Delsarte–Yudin bounds for 21 particles on the sphere S² with the softened repulsion 1/(r² + 0.6)²

N = 21 classical particles lie on the unit sphere in ℝ³, and r is the chord between two. The energy E sums 1/(r² + 0.6)² over all 210 pairs, and E₀ is its minimum.

Bounds are rounded outwards (lower ones down, upper ones up). Gaps come from the printed bounds, and shares of the gap are rounded so that they add up.

With t = x·y = 1 − r²/2, a pair has f(t) = 1/(2.6 − 2t)². The zonal polynomials of S² are P₁ = t, P₂ = (3t² − 1)/2, P₃ = (5t³ − 3t)/2, P₄ = (35t⁴ − 30t² + 3)/8, P₅ = (63t⁵ − 70t³ + 15t)/8, P₆ = (231t⁶ − 315t⁴ + 105t² − 5)/16, P₇ = (429t⁷ − 693t⁵ + 315t³ − 35t)/16, … By the addition theorem, each structure factor S_k = 1 + (2/21) Σ_pairs P_k(t) is a sum of squares. For h = Σ c_k P_k,
E = 220.5 c₀ − 10.5 h(1) + Σ_pairs (f − h) + 10.5 Σ_(k≥1) c_k S_k,
so E₀ ≥ 220.5 c₀ − 10.5 h(1) if h ≤ f and c₁, c₂, … ≥ 0.

Where should h touch f? The uniform moments are ⟨t^j⟩ = 0, 1/3, 0, 1/5, 0, 1/7, 0, 1/9, … If S₁ to S_m vanished, a particle's 20 partners would have Σ t^j = 21⟨t^j⟩ − 1 = −1, 6, −1, 16/5, −1, 2, −1, 4/3, … up to j = m. Rule m, the Gauss or Radau quadrature for these sums, puts w partners at each root t of a polynomial. As f's derivatives are nonnegative, its Hermite interpolant there is an h ≤ f. Each has c_k ≥ 0, and proves E₀ ≥ 10.5 Σ w f. The last column is the rule's own 1 + Σ w P_(m+1)(t), which no real configuration can make negative. All entries are calculated from the unrounded t and w.
m | polynomial | t (w) | f(t) | lower bound | S_(m+1)
1 | 20t + 1 | −1/20 (20) | 0.1372 | 28.8 | −8.9
2 | (t + 1)(19t − 5) | −1 (4.96), 5/19 (15.04) | 0.04726, 0.2325 | 39.1 | −9.2
3 | 17t² + 2t − 5 | −0.604 (9.84), 0.487 (10.16) | 0.06894, 0.3779 | 47.44 | −5.8
4 | (t + 1)(25t² − 6t − 5) | −1 (2.15), −0.343 (9.99), 0.583 (7.86) | 0.04726, 0.09261, 0.4863 | 50.90 | −5.3
5 | 20t³ + 5t² − 10t − 1 | −0.798 (5.23), −0.097 (8.55), 0.645 (6.21) | 0.05680, 0.1281, 0.5830 | 52.652 | −2.9
6 | (t + 1)(105t³ − 5t² − 45t + 1) | −1 (1.09), −0.642 (5.88), 0.022 (7.48), 0.668 (5.55) | 0.04726, 0.06626, 0.1531, 0.6257 | 53.109 | −0.82
7 | 175t⁴ + 140t³ − 90t² − 60t + 3 | −0.938 (1.9), −0.580 (5.53), 0.047 (7.13), 0.671 (5.45) | 0.04992, 0.07071, 0.1592, 0.6320 | 53.154 | 4.9
At m = 8, the rule has a root outside (−1, 1). Rule 7 has S₉ = 4.2, S₁₀ = −3.0, S₁₁ = 0.75, S₁₂ = 0.45, S₁₃ = 0.55.

For an explicit h of degree 6, round the nodes to −1, −0.65, −0.65, 0, 0, 0.65, 0.65 (doubled where h is tangent). Calculated unrounded and shown to 5 decimals, f's divided differences are
order 0: 0.04726, 0.06575, 0.06575, 0.14793, 0.14793, 0.59172, 0.59172
order 1: 0.05282, 0.06743, 0.12644, 0.22758, 0.68275, 1.82066
order 2: 0.04175, 0.09077, 0.15561, 0.70026, 1.75064
order 3: 0.04903, 0.09975, 0.41896, 1.61597
order 4: 0.05072, 0.24554, 0.92078
order 5: 0.11807, 0.51942
order 6: 0.24324
h = 0.04726 + 0.05282(t + 1) + 0.04175(t + 1)(t + 0.65) + 0.04903(t + 1)(t + 0.65)² + 0.05072(t + 1)(t + 0.65)²t + 0.11807(t + 1)(t + 0.65)²t² + 0.24324(t + 1)(t + 0.65)²t²(t − 0.65)
= 0.14793 + 0.22758t + 0.22497t² + 0.1995t³ + 0.37763t⁴ + 0.51942t⁵ + 0.24324t⁶
= 0.33319 + 0.56989 P₁ + 0.48159 P₂ + 0.31065 P₃ + 0.16213 P₄ + 0.06596 P₅ + 0.01685 P₆.
Here f − h = (t + 1)(t + 0.65)²t²(t − 0.65)² f⁽⁷⁾(ξ)/5040 ≥ 0, h(1) = 1.94026 and E₀ ≥ 53.09.

Rule 7 violates S₁₀ ≥ 0. Linear programs go further, with h ≤ f proved in interval arithmetic.
degree | k > 7 held at S_k ≈ 0 | nearest shells t (w) with w ≥ 0.01, uncertified | lower bound | next S_k ≤ −0.002 (k ≤ 24) | seconds
10 | 10 | −0.519 (4.32), 0.055 (6.95), 0.672 (5.43) | 53.159 | S₁₁ = −2.6 | 0.04
11 | 10, 11 | −0.269 (2.22), 0.078 (6.16), 0.673 (5.39) | 53.167 | S₁₂ = −1.5 | 0.06
12 | 10, 11, 12 | −0.127 (3.2), 0.113 (4.72), 0.673 (5.36) | 53.172 | S₁₃ = −0.75 | 0.07
13 | 10, 11, 12, 13 | −0.076 (4.02), 0.137 (3.71), 0.673 (5.35) | 53.173 | S₂₀ = −0.31 | 0.06
24 | 10, 11, 12, 13, 19, 20 | −0.072 (4.05), 0.138 (3.64), 0.673 (5.35) | 53.173 | – | 0.09

The best of 1000 numerical descents has, numerically, the point group C2v, 9 kinds of site and the Delaunay coordinations 4 (×1), 5 (×10), 6 (×10), with t from −0.998 to 0.715. Its verified energy gives 53.173 ≤ E₀ ≤ 53.310. Random positions average 76.09, so the correlation energy (the amount that the upper bound saves) is 22.78. Relative to the correlation energy, the gap is 108% at degree 1, 62% at 2, 26% at 3, 11% at 4, 2.9% at 5, 0.88% at 6, 0.68% at 7, 0.66% at 10, 0.63% at 11, 0.61% at 12, 0.60% at 13 and 0.60% at 24.

Of the remaining gap of 0.137, Σ (f − h) supplies 26.8% (all shares are uncertified, and from unrounded values). Here the trial's pairs are assigned to the relaxed optimum's nearest shell in t:
r | partners, relaxed | partners, trial | share of gap
0.808 | 5.35 | 5.43 | 24.2%
1.313 | 3.64 | 3.52 | 2.4%
1.464 | 4.05 | 4.19 | 0.1%
1.653 | 0.095 | 0.76 | under 0.1%
1.780 | 3.66 | 2.1 | under 0.1%
1.865 | 2.10 | 3.05 | 0.1%
1.991 | 0.88 | 0.57 | under 0.1%
2.000 | 0.22 | 0.38 | under 0.1%
The S_k supply 73.2%, with 4.6% from those that the next table leaves out. Forbidding P_k at degree 24 adds the last column to the relative gap. A 0 means zero within the solvers' tolerance.
k | c_k | relaxed S_k | trial S_k | share of gap | loss
1 | 0.589 | 0 | 7.2×10⁻⁷ | under 0.1% | 176%
2 | 0.508 | 0 | 1.1×10⁻⁵ | 0.1% | 96%
4 | 0.190 | 0 | 0.011 | 15.6% | 20%
5 | 0.0885 | 0 | 0.014 | 9.7% | 7.8%
6 | 0.0321 | 0 | 0.0065 | 1.6% | 1.9%
7 | 0.00717 | 0 | 0.61 | 33.6% | 0.16%
8 | 0 | 5.7 | 4.9 | 0% | 0
9 | 0 | 1.5 | 0.71 | 0% | 0
10 | 0.00119 | 0 | 0.87 | 8.0% | 0.045%

No slack term can exceed the gap, so a ground state has every r ≥ 0.45 (by interval bounds on the last f − h; the trial's least is 0.755) and S₁ ≤ 0.137/(10.5c₁) ≤ 0.023, or |Σx| ≤ 0.70.